A waveguide of width 5 with one bulge

x | 0 | 6 | 7 | 13 | 17 | 19 | 20 | 22 | 24 | 27 | 29 | 31 | 34
ceiling | 5 | 3 | 5 | 8 | 9 | 12 | 11 | 9 | 9 | 5 | 1 | −1 | −1
floor | 0 | −1 | 0 | 1 | 1 | 2 | 3 | 2 | 2 | 0 | −2 | −4 | −6

Two hard walls run straight between these heights, and level beyond them. Bound the eigenvalues λₙ of −∇² below the continuum.

Bounds are rounded outwards (lower ones down, upper ones up), and all levels with the potential V are rounded down. Gaps and percentages come from the printed numbers.

The continuum's edge is π²/25 = 0.3947842. A cross-section of width w costs at least V = π²/w², so the lowest level of −f″ + Vf is a lower bound. Trial states f(x) times the local transverse ground state instead see W = V + (π²(a² + ab + b²)/3 + (a − b)²/4)/w², where a and b are the floor's and ceiling's slopes. So every level of −f″ + Wf is an upper bound (Born–Huang).

x | w | a, b | Ww²
0 to 6 | 5 to 4 | −1/6, −1/3 | 115π²/108 + 1/144 = 10.52
6 to 7 | 4 to 5 | 1, 2 | 10π²/3 + 1/4 = 33.15
7 to 13 | 5 to 7 | 1/6, 1/2 | 121π²/108 + 1/36 = 11.09
13 to 17 | 7 to 8 | 0, 1/4 | 49π²/48 + 1/64 = 10.09
17 to 19 | 8 to 10 | 1/2, 3/2 | 25π²/12 + 1/4 = 20.81
19 to 20 | 10 to 8 | 1, −1 | 4π²/3 + 1 = 14.16
20 to 22 | 8 to 7 | −1/2, −1 | 19π²/12 + 1/16 = 15.69
22 to 24 | 7 | 0, 0 | π² = 9.870
24 to 27 | 7 to 5 | −2/3, −4/3 | 55π²/27 + 1/9 = 20.22
27 to 29 | 5 to 3 | −1, −2 | 10π²/3 + 1/4 = 33.15
29 to 31 | 3 | −1, −1 | 2π² = 19.74
31 to 34 | 3 to 5 | −2/3, 0 | 31π²/27 + 1/9 = 11.44

At the energy edge − κ², the solution that decays on the left starts with f′/f = κ. By Sturm, a level lies lower exactly if f has a node or ends with f′/f < −κ. In unit steps, integrate with each step's least V at κ = 0.47, and with its largest W at κ = 0.36. The integration carries unrounded values.

to x | w there | least V | f′/f | largest W | f′/f
1 | 29/6 | 0.395 | 0.470 | 0.450 | 0.399
2 | 14/3 | 0.422 | 0.488 | 0.483 | 0.439
3 | 9/2 | 0.453 | 0.514 | 0.519 | 0.479
4 | 13/3 | 0.487 | 0.545 | 0.560 | 0.521
5 | 25/6 | 0.526 | 0.578 | 0.606 | 0.563
6 | 4 | 0.568 | 0.613 | 0.657 | 0.608
7 | 5 | 0.395 | 0.521 | 2.072 | 1.277
8 | 16/3 | 0.347 | 0.459 | 0.443 | 0.655
9 | 17/3 | 0.307 | 0.408 | 0.390 | 0.476
10 | 6 | 0.274 | 0.362 | 0.345 | 0.378
11 | 19/3 | 0.246 | 0.319 | 0.308 | 0.306
12 | 20/3 | 0.222 | 0.279 | 0.276 | 0.243
13 | 7 | 0.201 | 0.240 | 0.249 | 0.183
14 | 29/4 | 0.188 | 0.205 | 0.206 | 0.103
15 | 15/2 | 0.175 | 0.171 | 0.192 | 0.025
16 | 31/4 | 0.164 | 0.138 | 0.179 | −0.061
17 | 8 | 0.154 | 0.104 | 0.168 | −0.173
18 | 9 | 0.122 | 0.046 | 0.325 | −0.137
19 | 10 | 0.099 | −0.030 | 0.257 | −0.169
20 | 8 | 0.099 | −0.110 | 0.221 | −0.258
21 | 15/2 | 0.154 | −0.146 | 0.279 | −0.328
22 | 7 | 0.175 | −0.169 | 0.320 | −0.404
23 | 7 | 0.201 | −0.171 | 0.201 | −0.799
24 | 7 | 0.201 | −0.173 | 0.201 | −4.7
25 | 19/3 | 0.201 | −0.176 | 0.504 | node
26 | 17/3 | 0.246 | −0.127 | 0.630 | –
27 | 5 | 0.307 | 0.001 | 0.809 | –
28 | 4 | 0.395 | 0.207 | 2.072 | –
29 | 3 | 0.617 | 0.503 | 3.683 | –
30 | 3 | 1.097 | 0.877 | 2.193 | –
31 | 3 | 1.097 | 0.948 | 2.193 | –
32 | 11/3 | 0.734 | 0.789 | 1.271 | –
33 | 13/3 | 0.526 | 0.647 | 0.851 | –
34 | 5 | 0.395 | 0.532 | 0.609 | –

The first ends above −0.47 with no node, so no level is below 0.1738. The second has a node, so λ₁ ≤ 0.2652. These and finer steps give these levels, where with V only the first is a bound:

step | levels with V | with W
1 | 0.1768, 0.2788, 0.3694 | 0.2618, 0.3661
1/4 | 0.1848, 0.2874, 0.3829 | 0.2496, 0.3517
1/32 | 0.1874, 0.2901, 0.38720 | 0.2462, 0.3479

Cutting off a lead 1.5 widths down with a Robin wall of coefficient κ leaves a tail that costs at least its threshold minus κ². So λₙ is at least the smaller of that and the cut region's n-th level, which finite elements bound by Lehmann–Goerisch. The same functions, with tails that decay at the rate κ, give upper bounds. Binding is the edge minus the upper bound.

n | κ | lower | upper | binding/edge | gap/binding
1 | 0.4194 | 0.218795 | 0.218797 | 44.6% | 0.0011%
2 | 0.2718 | 0.320841 | 0.320844 | 18.7% | 0.0041%

Neumann cuts at x = 0 and 34 leave level 3 at or above 0.4457, so exactly two levels lie below the edge. Of the binding energies of the first two, in steps of 1/32, V gives 118% and 142%, and W gives 84% and 63%. The stepped V also has one spurious level.